Saturation field of competing exchange on a bond-depleted triangular lattice, J = (0.5, −1, 0.6, 1)

Spins 1/2 sit on an infinite triangular lattice with 2/9 of its bonds removed. Its 2D cell has nine sites (A, B1 to B6, C1, C2), and C2(1,0) is C2 shifted by (1,0) cells. Each cell's 21 bonds form four symmetry classes:
class 1, J₁ = 0.5: B1–C2(1,0), B2–C1, B3–C2(0,1), B4–C1(0,−1), B5–C1(−1,0), B6–C2 (making three-arm stars)
class 2, J₂ = −1: B1–B5(1,−1), B2–B6(1,0), B3–B4(0,1) (making dimers)
class 3, J₃ = 0.6: A–B1, A–B2, A–B3, A–B4, A–B5, A–B6 (making six-arm stars)
class 4, J₄ = 1: B1–B2, B1–B4, B2–B3, B3–B5, B4–B6, B5–B6 (making hexagons)
H = Σ J Sᵢ·Sⱼ − h Σ Sᶻᵢ counts each bond once, with ħ = 1. Bound h*, the least h at which the fully polarized state is a ground state.

Bounds are rounded outwards (lower ones down, upper ones up). Gaps come from the printed bounds.

Let p₁, p₂, p₃, p₄ average the singlet projector Π = 1/4 − S·S by class, and n average ν = 1/2 − Sᶻ. A cell's energy exceeds the polarized state's by −3p₁ + 3p₂ − 3.6 p₃ − 6p₄ + 9hn. Since 0 ≤ Πᵢⱼ ≤ νᵢ + νⱼ, and the antiferromagnetic couplings sum to 3.6 at A, 3.1 at B1 and 1.5 at C1, h* ≤ 3.6.

Give a magnon, or one flipped spin, the amplitudes u = 0, 7, −4, 7, −7, −7, 4, 1, −1 on A, B1, B2, B3, B4, B5, B6, C1, C2, changing sign with each step along the second axis. A bond's Π is then (Δu)²/2, and by class Σ(Δu)² is 2 × 5² + 2 × 6² + 2 × 8² = 250, 64, 2 × 4² + 4 × 7² = 228 and 4 × 11² + 2 × 14² = 876. So h* ≥ (0.5 × 250 − 64 + 0.6 × 228 + 876)/(2 × 230) = 5369/2300 > 2.334.

This optimized state lies below the polarized one for h under its entry, by interval arithmetic.
state | h* ≥
one magnon, with Bloch phases (120°, −120°) per cell | 2.408
A search for compact bound states of two, three or four magnons found none that beats one magnon.

Spread the coefficients of −3p₁ + 3p₂ − 3.6 p₃ − 6p₄ + 9hn over a cluster to make an operator W, perhaps with added terms whose weights cancel over equivalent places. If W ≥ 0, then summing its symmetry copies shows that no state lies below the polarized one, so h* ≤ h. Here is one of 24 clusters tried with tuned weights, the best trade-off of bound and simplicity in its size range:
I, a square with three of its nine neighbours: B1, B2, B6(1,0), C2(1,0), A, B4(1,0), B3(1,−1)
The table has the best h at which a search by Newton's method certified each, to 0.001, with the number of free weights in brackets.
cluster | sites | equal weights | tuned weights | added pair terms | added three-site terms | gap relative to 2.408 | seconds
I | 7 | 3.374 | 2.551 (9) | 2.409 (27) | 2.409 (61) | 0.042% | 1

At h = 2.56, number the sites of I from 1 to 7 and share out these weights evenly:
Π, class 1, total −3: −0.3 over 1–4; −1.5 over 3–4; −1.2 over 4–7
Π, class 2, total 3: 1.4 over 2–3; 1.6 over 6–7
Π, class 3, total −3.6: −1.8 over 1–5; −1.8 over 2–5
Π, class 4, total −6: −2.8 over 1–2; −3.2 over 3–6
ν, A sites, total 2.56: 2.56 over 5
ν, B sites, total 15.36: 3.86 over 1; 3.7 over 2; 4 over 3; 3.2 over 6; 0.6 over 7
ν, C sites, total 5.12: 5.12 over 4
With 1 to 6 flipped spins, W's lowest levels are 0.012, 0.19, 0.53, 3.1, 8.2, 16, and no other sector of flipped spins goes below the least of them. Interval Cholesky factorization proves W ≥ 0.011 outside the polarized state, where it vanishes, so h* ≤ 2.56. The table's 2.551 comes from a separate certificate at that h, with the weights tuned to seven decimals.

The best upper bound is the table's entry for I with added pair terms, whose certificate isn't printed. So 2.408 ≤ h* ≤ 2.409. The two sides are only 0.001 apart.